Band minimum with Raman-type spin–orbit coupling, in a hexagonal lattice with plane group p3m1

A spin-½ particle in the infinite plane has H = p² + 0.6 p₁σy + 0.2 σz + V, where p₁ and p₂ are the components of −i∇ along ∇x and across it (on the side of ∇y), and

V = 0.3 C₁ + 0.2 C₂ + 0.2 C₃
C₁ = cos x + cos y + cos(x − y)
C₂ = cos 2x + cos 2y + cos(2x − 2y)
C₃ = sin 2x − sin 2y − sin(2x − 2y)

The coordinates are the phases bᵢ·r of the cell's reciprocal basis, so ∇² = ∂x² + ∂x∂y + ∂y², with energies in units of ħ²b₁²/2m. Reciprocal vectors G = (h, j) have integer entries, and |G|² = h² + hj + j². Bound its least energy E₁ over all Bloch vectors. Γ is the point k = 0.

Bounds are rounded outwards (lower ones down, upper ones up), and squared distances are rounded up. Percentages come from the printed numbers.

Term by term V ≥ −(0.3×3 + 0.2×3 + 0.2×3) = −2.1, and subdividing the cell proves V ≥ v = −1.27. First bound E₀, the least energy of p² + V, whose eigenfunction is positive and so fully symmetric.

function | t = p² | mean square
f₁ = 1 | 0 | 1
f₂ = cos x + cos y + cos(x − y) | 1 | 3/2
f₃ = sin x − sin y − sin(x − y) | 1 | 3/2
f₄ = cos(2x − y) + cos(x − 2y) + cos(x + y) | 3 | 3/2
f₅ = cos 2x + cos 2y + cos(2x − 2y) | 4 | 3/2
f₆ = sin 2x − sin 2y − sin(2x − 2y) | 4 | 3/2
f₇ = cos(3x − 2y) + cos(3x − y) + cos(2x − 3y) + cos(2x + y) + cos(x − 3y) + cos(x + 2y) | 7 | 3
f₈ = sin(3x − 2y) − sin(3x − y) + sin(2x − 3y) − sin(2x + y) − sin(x − 3y) + sin(x + 2y) | 7 | 3
f₉ = cos 3x + cos 3y + cos(3x − 3y) | 9 | 3/2
f₁₀ = sin 3x − sin 3y − sin(3x − 3y) | 9 | 3/2

C₁f₁ = f₂
C₂f₁ = f₅
C₃f₁ = f₆
Vf₁ = 0.3 f₂ + 0.2 f₅ + 0.2 f₆
C₁f₂ = (3/2) f₁ + f₂ + f₄ + (1/2) f₅
C₂f₂ = (1/2) f₂ + f₄ + (1/2) f₇ + (1/2) f₉
C₃f₂ = (1/2) f₃ − (1/2) f₈ + (1/2) f₁₀
Vf₂ = 0.45 f₁ + 0.4 f₂ + 0.1 f₃ + 0.5 f₄ + 0.15 f₅ + 0.1 f₇ − 0.1 f₈ + 0.1 f₉ + 0.1 f₁₀

Orthogonal to f₁ and f₂, p² + V ≥ t + v ≥ 1 − 1.27 = −0.27. So E = −0.28 is a lower bound if the Schur complement of p² + V − E on f₁ and f₂ is nonnegative. Each other function lowers that by at most the product of its couplings over t + v − E, which leaves [[a, b], [b, c]], with
a = 0.28 − 0.12/3.01 ≥ 0.2401
c = 2.52 − 0.015/0.01 − 0.375/2.01 − 0.03375/3.01 − 0.06/6.01 − 0.03/8.01 ≥ 0.8084
|b| = |0.45 − 0.045/3.01| ≤ 0.4351
As a > 0 and ac ≥ b², E₀ ≥ −0.28. From above, f₁ + u f₂ has energy (0.9 u + 2.1 u²)/(1 + 1.5 u²), and u = −0.2 gives E₀ ≤ −0.090. More functions give −0.1251 ≤ E₀ ≤ −0.1250.

Without V the least energy is min [p² − √(0.36 p² + 0.04)] = −0.2, so E₁ ≥ −1.470. Multiplying the minimizing spinor plane wave by that eigenfunction gives E₁ ≤ E₀ − 0.2 ≤ −0.325. Completing squares, H = (p₁ + 0.3σy)² + p₂² − 0.09 + 0.2σz + V. A gauge field, even a matrix one, can't bring the kinetic energy below that of the spinor's modulus, so this diamagnetic inequality gives E₁ ≥ E₀ − 0.09 − 0.2 ≥ −0.416. Or give a share s of p² to the spin terms and the rest to V, and add the two parts' least energies. These rows include the best of s = 0.1, 0.2, …, 0.9:

s | spin part ≥ | lattice part ≥ | E₁ ≥
0.2 | −0.473 | −0.151 | −0.624
0.4 | −0.270 | −0.193 | −0.463
0.6 | −0.217 | −0.286 | −0.503

V's symmetries that keep the two axes, with the spin turned to match and time reversed for each reflection, leave 1/2 of the zone, a quadrilateral with corners (2/3, −1/3), (1/3, 1/3), (1/3, −2/3) and (−1/3, 2/3). Keep 146 spinor waves, and use H ≥ p² − 0.6 |p| − 1.47 on the rest, with |p| ≥ |G| − max |k|, in a Schur complement at energy 0.4, to get a lower matrix. Cut the domain into cells, and let μ be the lower matrix's least eigenvalue at k, which is at most the lowest band there. For any point c, μ − |k − c|² is concave in k, so its least value at the corners bounds the whole cell. With rounded entries, eight triangles give E₁ ≥ −0.373:

corners | μ there | c | squared distance to c | least difference
(1/6, 1/6), (−1/6, 1/3), (−1/3, 2/3) | −0.308, −0.271, −0.222 | (0, 0.33) | 0.028, 0.028, 0.113 | −0.336
(1/6, 1/6), (0, 0), (−1/6, 1/3) | −0.308, −0.336, −0.271 | (0.06, 0.06) | 0.035, 0.011, 0.065 | −0.347
(1/6, 1/6), (1/3, 1/3), (−1/3, 2/3) | −0.308, −0.222, −0.222 | (0, 0.33) | 0.028, 0.113, 0.113 | −0.336
(1/2, −1/2), (1/6, −1/3), (0, 0) | −0.212, −0.271, −0.336 | (0.13, −0.13) | 0.137, 0.036, 0.017 | −0.353
(1/2, −1/2), (1/3, −2/3), (1/6, −1/3) | −0.212, −0.222, −0.271 | (0.22, −0.4) | 0.061, 0.054, 0.004 | −0.276
(2/3, −1/3), (0, 0), (1/6, 1/6) | −0.222, −0.336, −0.308 | (0.22, −0.11) | 0.150, 0.037, 0.065 | −0.373
(2/3, −1/3), (1/3, 1/3), (1/6, 1/6) | −0.222, −0.222, −0.308 | (0.33, 0) | 0.113, 0.113, 0.028 | −0.336
(2/3, −1/3), (1/2, −1/2), (0, 0) | −0.222, −0.212, −0.336 | (0.22, −0.11) | 0.150, 0.122, 0.037 | −0.373

Ritz's value at Γ gives E₁ ≤ −0.335960. The slack is the distance to the best upper bound, as a share of E₀ − E₁ ≈ 0.211. Now bisect the worst cell repeatedly, each half keeping its parent's bound if that is better. Here the corner values and distances aren't rounded.

method | E₁ ≥ | slack | time
diamagnetic | −0.416 | 38% | –
sharing, s = 0.4 | −0.463 | 60% | –
two triangles | −0.556 | 104% | 44 ms
eight triangles | −0.373 | 18% | 0.2 s
30 triangles | −0.33643 | 0.22% | 0.9 s
120 triangles | −0.335962 | 0.00095% | 3.4 s

So −0.335962 ≤ E₁ ≤ −0.335960. The spin terms gain between 1.05 and 1.06 times what they do without V. At other couplings:

spin–orbit terms times | E₀ − E₁ | without V | a near-best k
0.5 | [0.202, 0.203] | 0.200 | (0, 0)
1 | [0.210, 0.211] | 0.200 | (0, 0)
1.5 | [0.281, 0.282] | 0.252 | (0.50, 0)